Casimir bounds for spins 1 and 2 on a polyhedron of 2 triangles, 6 quadrilaterals and 3 hexagons

Sites 1, 2, 3, 4, 7, 10, 13, 14, 15 have spin s = 2; sites 5, 6, 8, 9, 11, 12 have spin s = 1. H = Σ J Sᵢ·Sⱼ over 24 bonds:
J = 3 on 1–2, 1–3, 1–10, 2–3, 2–7, 3–4, 13–14, 13–15, 14–15
J = 2 on 4–5, 4–12, 5–13, 6–7, 6–14, 7–8, 8–14, 9–10, 9–15, 10–11, 11–15, 12–13
J = 1 on 5–6, 8–9, 11–12
Bound E₀, the lowest of its 1.4×10⁹ energies, by splitting H into solvable pieces.

Bounds, including those in the coupled state's steps, are rounded outwards (lower ones down, upper ones up). Gaps, the slack and its shares come from the printed numbers.

If H is a sum of pieces, E₀ is at least the sum of their lowest eigenvalues. S(A) sums the spins on the sites A, so S(A)² = Σ s(s+1) + 2Σ Sᵢ·Sⱼ. Two such spins of sizes a and b, coupled to c (written a ⊗ b → c), have S(A)·S(B) = [c(c+1) − a(a+1) − b(b+1)]/2. Images are under the 6 symmetries generated by (2 3)(4 7)(5 6)(8 12)(9 11)(13 14) and (1 3 2)(4 7 10)(5 8 11)(6 9 12)(13 14 15).

Minimizing each bond, E₀ ≥ −9×3×2×(2 + 1) − 12×2×1×(2 + 1) − 3×1×(1 + 1) = −240. That would need S₁·S(2,3,10) = −3×6 = −18, below its minimum −14.

A star is a site with some of its neighbours. A linear program shares the couplings among stars:
  1.5 S₁₃·S(5,12,14,15) ≥ −1.5×2×(6 + 1) = −21; likewise S₁₄·S(6,8,13,15) and S₁₅·S(9,11,13,14)
  1.5 S₁·S(2,3,10) ≥ −1.5×2×(6 + 1) = −21; likewise S₂·S(1,3,7) and S₃·S(1,2,4)
  1.5 S₄·S(3,5,12) ≥ −1.5×2×(4 + 1) = −15; likewise S₇·S(2,6,8) and S₁₀·S(1,9,11)
  0.5 S₅·S(4,6,13) ≥ −0.5×1×(5 + 1) = −3 [6 images]
Pairs in several pieces get their full J: 2×1.5 = 3 on 1–2, 1–10, 13–14; 1.5 + 0.5 = 2 on 4–5, 5–13; 2×0.5 = 1 on 5–6 (and pairs equivalent by symmetry). So E₀ ≥ −3×21 − 3×21 − 3×15 − 6×3 = −189. No weights do better: ⟨Sᵢ·Sⱼ⟩ = −4 on 1–2, 1–3, 2–3; −6 on 1–10, 2–7, 3–4; −2 on 4–5, 4–12, 5–6, 5–13, 6–7, 6–14, 7–8, 8–9, 8–14, 9–10, 9–15, 10–11, 11–12, 11–15, 12–13; −5 on 13–14, 13–15, 14–15 obeys all such inequalities at this energy. But it makes S(13,14,15)² = 18 + 2×(−3×5) = −12, below its minimum 0.

Adding triangles:
  0.5 S₅·S(4,6,13) ≥ −0.5×1×(5 + 1) = −3 [6 images]
  1.5 S(1,2,3)² ≥ 0
  1.5 S₄·S(3,5) ≥ −1.5×2×(3 + 1) = −12; likewise S₄·S(3,12), S₇·S(2,6), S₇·S(2,8), S₁₀·S(1,9) and S₁₀·S(1,11)
  1.5 S₁₃·S(5,12) ≥ −1.5×2×(2 + 1) = −9; likewise S₁₄·S(6,8) and S₁₅·S(9,11)
  1.5 S(13,14,15)² ≥ 0
Pairs in several pieces get their full J: 2×1.5 = 3 on 1–10; 1.5 + 0.5 = 2 on 4–5, 5–13; 2×0.5 = 1 on 5–6 (and pairs equivalent by symmetry). Subtract the squares' s(s+1) terms, 9×6 = 54. So E₀ ≥ −6×3 − 6×12 − 3×9 − 54 = −171. Bicliques such as S(4,13)·S(5,12) gain nothing.

Any state's mean energy bounds E₀ from above. A collinear state with 2, 3, 5, 6, 8, 10, 12, 15 down frustrates 2–3, 5–6, 13–14 and gives −7×12 − 12×4 − 2×1 + 1 + 2×12 = −109. In a coupled state Sᵢ acts as gᵢS(A) (projection theorem), with g = 1 at first. Joining A to B adds the energy K times the product S(A)·S(B), where K = Σ J gᵢgⱼ over the bonds between them:
  Align S(3,5,12) to 4: g = 1/4 for s = 1 and 1/2 for s = 2.
  Align S(7,14) to 4: g = 1/2.
  Align S(9,11) to 2: g = 1/2.
  S₆ with S(7,14), 1 ⊗ 4 → 3: product (12 − 2 − 20)/2 = −5, K = 2×2×(1/2) = 2, energy −10; g scales by (2 − 5)/12 = −1/4 and 5/4.
  S(6,7,14) with S₈, 3 ⊗ 1 → 2: product (6 − 12 − 2)/2 = −4, K = 2×2×(5/8) = 2.5, energy −10; g scales by (12 − 4)/6 = 4/3 and −1/3.
  S₁ with S(6,7,8,14), 2 ⊗ 2 → 4: product (20 − 6 − 6)/2 = 4, K = 0, energy 0; g scales by 1/2 and 1/2.
  S(3,5,12) with S₄, 4 ⊗ 2 → 2: product (6 − 20 − 6)/2 = −10, K = 3×(1/2) + 2×2×(1/4) = 2.5, energy −25; g scales by (20 − 10)/6 = 5/3 and −2/3.
  S(3,4,5,12) with S₁₅, 2 ⊗ 2 → 4: product (20 − 6 − 6)/2 = 4, K = 0, energy 0; g scales by 1/2 and 1/2.
  S(3,4,5,12,15) with S₁₃, 4 ⊗ 2 → 2: product (6 − 20 − 6)/2 = −10, K = 2×2×(5/24) + 3×(1/2) = 7/3, energy −70/3; g scales by (20 − 10)/6 = 5/3 and −2/3.
  S(3,4,5,12,13,15) with S₁₀, 2 ⊗ 2 → 4: product (20 − 6 − 6)/2 = 4, K = 0, energy 0; g scales by 1/2 and 1/2.
  S(3,4,5,10,12,13,15) with S(9,11), 4 ⊗ 2 → 2: product (6 − 20 − 6)/2 = −10, K = 2×2×(1/2)×(1/2) + 1×(25/144)×(1/2) + 2×2×(5/12)×(1/2) = 553/288, energy −2765/144; g scales by (20 − 10)/6 = 5/3 and −2/3.
  S(1,6,7,8,14) with S₂, 4 ⊗ 2 → 2: product (6 − 20 − 6)/2 = −10, K = 3×(1/2) + 3×(5/12) = 2.75, energy −27.5; g scales by (20 − 10)/6 = 5/3 and −2/3.
  S(1,2,6,7,8,14) with S(3,4,5,9…13,15), 2 ⊗ 2 → 0: product (0 − 6 − 6)/2 = −6, K > 2.67425, energy < −16.0455.
So E₀ ≤ −2×10 − 25 − 70/3 − 2765/144 − 27.5 − 16.0455 < −131.08, with S = 0.

method | certified E₀ | relative gap to −146.51
24 bonds | ≥ −240.00 | 64%
+ 81 stars | ≥ −189.00 | 29%
+ 2 triangles | ≥ −171.00 | 17%
+ 6 bicliques | ≥ −171.00 | 17%
+ mixtures of S(A)², S(B)², S(A)·S(B) on pairs, ≤ 6 connected sites, stars or bicliques (0.2 s) | ≥ −160.30 | 9.4%
SDP, ⟨O†O⟩ ≥ 0 for O linear in the spins (22 moments, <0.1 s) | ≥ −194.70 | 33%
SDP, O quadratic (996 moments, 2 s) | ≥ −149.23 | 1.9%
collinear | ≤ −109.00 | 26%
coupled | ≤ −131.08 | 11%
matrix-product state (80 multiplets kept, S = 0, 4 s) | ≤ −146.51 | 0

Uncertified ⟨Sᵢ·Sⱼ⟩, averaged over images, in the matrix-product state (coupled state in brackets): −2.37 (−1.86) on 1–2, −4.95 (−4.44) on 1–10, −2.32 (−2.50) on 4–5, −0.68 (−0.31) on 5–6, −2.35 (−2.22) on 5–13, −2.51 (−1.86) on 13–14. The last split's slack, −146.51 + 171 = 24.49, divides among its pieces by how far their means in that state (from unrounded correlations) exceed their minima:
piece | mean | minimum | share with images
1.5 S₄·S(3,5) | −10.9 | −12 | 27%
1.5 S₁₃·S(5,12) | −7.04 | −9 | 24%
1.5 S(1,2,3)² | 5.7 | 0 | 23%
1.5 S(13,14,15)² | 4.4 | 0 | 18%
0.5 S₅·S(4,6,13) | −2.67 | −3 | 8%